Density-matrix bounds for triplet thioformaldehyde (H₂CS) along its umbrella motion at C, (8e, 8o)

The model geometry, chosen for the triplet, is Cs, with these bond lengths in Å: C–S 1.69; each C–H 1.10. Angles: H1–C–H2 119°, H1–C–S 119°. The three bonds of C make equal angles θ with a plane through it, and are tilted rigidly, at fixed azimuths, to θ = 0°, 10°, 15°, 20°, 25°, 30° and 40°. At each point H is the Coulomb Hamiltonian of 8 electrons in the 8 natural orbitals of a ³A″ CASSCF/cc-pVDZ solution, with 8 inner orbitals (7 a′, 1 a″) kept full. This finite model is defined by its integrals in double precision, and its lower bounds say nothing about the continuum.

Orbitals at 10° (Cs labels; main atomic weights):
1 (a′): σ(C–S, C–H); C 2s 51%, H 1s 28%
2 (a′): σ(C–S); C 2p 48%, S 3p 35%
3 (a″): σ(C–H); C 2p 56%, H 1s 40%
4 (a″): S 3p
5 (a′): π*(C–S); C 2p 82%, S 3p 12%
6 (a′): σ*(C–S, C–H); C 2s 41%, H 1s 28%
7 (a″): σ*(C–H); H 1s 54%, C 2p 40%
8 (a′): σ*(C–S); C 2p 41%, H 1s 25%

E(θ) is H's lowest triplet eigenvalue, in millihartree (mEh) from −436.488 hartree. The correlation energy will mean its depth below Φ, the high-spin determinant of these orbitals with most weight in that state. How do the lower bounds hold up along this path, and what do they prove about its shape?

Energy bounds are rounded outwards (lower ones down, upper ones up). The gaps and percentages that follow come from the printed numbers.

⟨H⟩ is linear in the one- and two-electron density matrices (the moments), so its minimum under conditions that every state obeys is a lower bound, here certified in interval arithmetic. The minimizing moments are called the optimum. With annihilators a, occupations n = a†a and their total N, ⟨B†B⟩ ≥ 0 for any linear combination B of monomials aa (D), a†a† (Q) or a†a (G). For aaa (T1) or a†aa (T2), the three-electron terms cancel in ⟨B†B + BB†⟩ ≥ 0. With S_z = S = 1, the sum rules are ⟨X(N↑ − 5)⟩ = ⟨X(N↓ − 3)⟩ = ⟨XS₊⟩ = 0 for X = 1 or a†a.

Full CI gives the trial state Ψ (³A″), which is numerically exact, so the gaps below are the lower bounds' own slack.
θ | natural occupations | weight of Φ | correlation energy | E ≤
0° | 1.98 1.98 1.98 1.00 1.00 0.02 0.02 0.02 | 0.96 | 60.0 | −59.057
10° | 1.98 1.98 1.98 1.00 1.00 0.02 0.02 0.02 | 0.97 | 59.5 | −59.246
15° | 1.98 1.98 1.98 1.00 1.00 0.02 0.02 0.02 | 0.97 | 59.3 | −57.522
20° | 1.98 1.98 1.98 1.00 1.00 0.02 0.02 0.02 | 0.97 | 59.5 | −52.434
25° | 1.98 1.98 1.98 1.00 1.00 0.02 0.02 0.02 | 0.97 | 60.3 | −42.515
30° | 1.98 1.97 1.97 1.00 1.00 0.02 0.02 0.02 | 0.96 | 61.5 | −26.534
40° | 1.98 1.97 1.97 1.00 1.00 0.03 0.03 0.02 | 0.96 | 65.1 | 27.459

Lower bounds, with each gap as a share of the correlation energy:
θ | DQ | DQG | DQG+T1 | DQG+T1+T2
0° | −255.2 (327%) | −66.93 (13%) | −60.994 (3.2%) | −59.199 (0.24%)
10° | −261 (339%) | −67.76 (14%) | −61.27 (3.4%) | −59.394 (0.25%)
15° | −263 (347%) | −66.29 (15%) | −59.62 (3.5%) | −57.677 (0.26%)
20° | −263 (354%) | −61.36 (15%) | −54.61 (3.7%) | −52.597 (0.27%)
25° | −260 (361%) | −51.57 (15%) | −44.79 (3.8%) | −42.688 (0.29%)
30° | −254 (370%) | −35.72 (15%) | −28.94 (3.9%) | −26.721 (0.30%)
40° | −232 (399%) | 17.96 (15%) | 24.71 (4.2%) | 27.223 (0.36%)
mean seconds | 2.1 | 3.3 | 6.6 | 53

Next is the DQG optimum, uncertified. An eigenvalue is the least value of a condition's mean square over B with coefficients of norm 1 (– if above −10⁻⁵).
θ | DQG gap | largest difference from Ψ's occupations | T1 eigenvalue | T2 eigenvalue | gap closed by T1
0° | 7.873 | 0.0055 | −0.0054 | −0.0091 | 75%
10° | 8.514 | 0.0053 | −0.0060 | −0.0095 | 76%
15° | 8.768 | 0.0053 | −0.0062 | −0.010 | 76%
20° | 8.926 | 0.0055 | −0.0062 | −0.010 | 76%
25° | 9.055 | 0.0058 | −0.0063 | −0.011 | 75%
30° | 9.186 | 0.0063 | −0.0064 | −0.011 | 74%
40° | 9.499 | 0.0083 | −0.0063 | −0.011 | 71%

At 10°, Ψ has the leading weights |22211000⟩ 0.966, |12111110⟩ 0.0047, |11211101⟩ 0.0045 (digits are occupations of that point's natural orbitals, in order). The DQG optimum violates T1, for example on orbitals 2 [σ(C–S)], 3 [σ(C–H)], 4 [S 3p] and 7 [σ*(C–H)]. Take B₁ = a₇↓a₃↓a₂↓ and B₂ = a₄↓a₃↓a₂↓ (braces are anticommutators).
rounded mean of | Ψ | DQG
{B₁†, B₁} = n₂↓n₃↓n₇↓ + (1−n₂↓)(1−n₃↓)(1−n₇↓) = 1 − n₂↓ − n₃↓ − n₇↓ + n₂↓n₃↓ + n₂↓n₇↓ + n₃↓n₇↓ | 0.0017 | 0.0002
{B₂†, B₂} = n₂↓n₃↓n₄↓ + (1−n₂↓)(1−n₃↓)(1−n₄↓) | 0.0006 | −0.0006
{B₁†, B₂} = [n₂↓n₃↓ − (1−n₂↓)(1−n₃↓)]a†₇↓a₄↓ = −(1 − n₂↓ − n₃↓)a†₇↓a₄↓ | 0.0006 | −0.0017
The last column's −0.0006 for B₂ is already impossible, and the cross term makes it worse. For B = B₁ + B₂, ⟨B†B + BB†⟩ = 0.0002 − 0.0006 − 2×0.0017 = −0.0038, against 0.0035 in Ψ. Alone, this 2×2 block gives E ≥ −67.74, closing 0.2% of the gap.

That optimum also violates T2, for example on orbitals 1 [σ(C–S, C–H)], 2 [σ(C–S)], 6 [σ*(C–S, C–H)], 7 [σ*(C–H)] and 8 [σ*(C–S)]. Take B₁ = a†₈↓a₇↑a₆↓ and B₂ = a†₂↓a₇↑a₁↓.
rounded mean of | Ψ | DQG
{B₁†, B₁} = n₆↓n₇↑(1−n₈↓) + (1−n₆↓)(1−n₇↑)n₈↓ = n₈↓ + n₆↓n₇↑ − n₆↓n₈↓ − n₇↑n₈↓ | 0.0097 | 0.0100
{B₂†, B₂} = n₁↓(1−n₂↓)n₇↑ + (1−n₁↓)n₂↓(1−n₇↑) | 0.0094 | 0.0022
{B₁†, B₂} = [n₇↑ + (1−n₇↑)]a†₂↓a†₆↓a₈↓a₁↓ = a†₂↓a†₆↓a₈↓a₁↓ | −0.0058 | −0.0058
In the last column the cross term's size exceeds the Cauchy–Schwarz limit √(0.0100×0.0022) = 0.0047. For B = B₁ + 2B₂, ⟨B†B + BB†⟩ = 0.0100 + 4×0.0022 − 4×0.0058 = −0.0044, against 0.0241 in Ψ. Alone, this 2×2 block gains next to nothing.

At 40°, where the DQG gap is largest in mEh, Ψ has the leading weights |22211000⟩ 0.961, |22011200⟩ 0.0054, |20211020⟩ 0.0043. The DQG optimum violates T1, for example on orbitals 1 [σ(C–S, C–H)], 5 [π*(C–S)], 6 [σ*(C–S)] and 7 [σ*(C–H)]. Take B₁ = a₇↑a₆↑a₁↑ and B₂ = a₇↑a₆↑a₅↑.
rounded mean of | Ψ | DQG
{B₁†, B₁} = n₁↑n₆↑n₇↑ + (1−n₁↑)(1−n₆↑)(1−n₇↑) = 1 − n₁↑ − n₆↑ − n₇↑ + n₁↑n₆↑ + n₁↑n₇↑ + n₆↑n₇↑ | 0.0047 | 0.0030
{B₂†, B₂} = n₅↑n₆↑n₇↑ + (1−n₅↑)(1−n₆↑)(1−n₇↑) | 0.0014 | −0.0007
{B₁†, B₂} = [n₆↑n₇↑ − (1−n₆↑)(1−n₇↑)]a†₁↑a₅↑ = −(1 − n₆↑ − n₇↑)a†₁↑a₅↑ | −0.0016 | −0.0035
The last column's −0.0007 for B₂ is already impossible, and the cross term makes it worse. For B = B₁ + B₂, ⟨B†B + BB†⟩ = 0.0030 − 0.0007 − 2×0.0035 = −0.0047, against 0.0029 in Ψ. Alone, this 2×2 block gives E ≥ 18.02, closing 0.6% of the gap.

That optimum also violates T2, for example on orbitals 2 [mixed], 3 [σ(C–S)], 5 [π*(C–S)], 6 [σ*(C–S)] and 7 [σ*(C–H)]. Take B₁ = a†₇↓a₅↑a₃↑, B₂ = a†₂↓a₆↑a₅↑ and B₃ = a†₂↓a₆↑a₃↑.
rounded mean of | Ψ | DQG
{B₁†, B₁} = n₃↑n₅↑(1−n₇↓) + (1−n₃↑)(1−n₅↑)n₇↓ = n₇↓ + n₃↑n₅↑ − n₃↑n₇↓ − n₅↑n₇↓ | 0.9747 | 0.9734
{B₂†, B₂} = (1−n₂↓)n₅↑n₆↑ + n₂↓(1−n₅↑)(1−n₆↑) | 0.0042 | 0.0022
{B₃†, B₃} = (1−n₂↓)n₃↑n₆↑ + n₂↓(1−n₃↑)(1−n₆↑) | 0.0023 | 0.0003
{B₁†, B₂} = −[n₅↑ + (1−n₅↑)]a†₂↓a†₃↑a₇↓a₆↑ = −a†₂↓a†₃↑a₇↓a₆↑ | −0.0366 | −0.0345
{B₁†, B₃} = [n₃↑ + (1−n₃↑)]a†₂↓a†₅↑a₇↓a₆↑ = a†₂↓a†₅↑a₇↓a₆↑ | −0.0092 | −0.0254
{B₂†, B₃} = [(1−n₂↓)n₆↑ − n₂↓(1−n₆↑)]a†₅↑a₃↑ = −(n₂↓ − n₆↑)a†₅↑a₃↑ | −0.0006 | −0.0010
For B = B₁ + 9B₂ + 13B₃, the last column gives ⟨B†B + BB†⟩ = 0.9734 + 81×0.0022 + 169×0.0003 − 18×0.0345 − 26×0.0254 − 234×0.0010 = −0.3131, against 0.6652 in Ψ. Alone, this 3×3 block gives E ≥ 17.98, closing 0.2% of the gap.

One point's lower bound and another's upper bound enclose E(0°) − E(10°), which the trial energies put at 0.189.
conditions | at least | at most | width over that
DQG | −66.93 − (−59.246) = −7.684 | −59.057 − (−67.76) = 8.703 | 8670%
DQG+T1 | −60.994 − (−59.246) = −1.748 | −59.057 − (−61.27) = 2.213 | 2096%
DQG+T1+T2 | −59.199 − (−59.246) = 0.047 | −59.057 − (−59.394) = 0.337 | 153%
DQG+T1+T2 proves that 10° is the lowest of these points in this orbital space, whereas DQG+T1 cannot rule out 0° or 15°.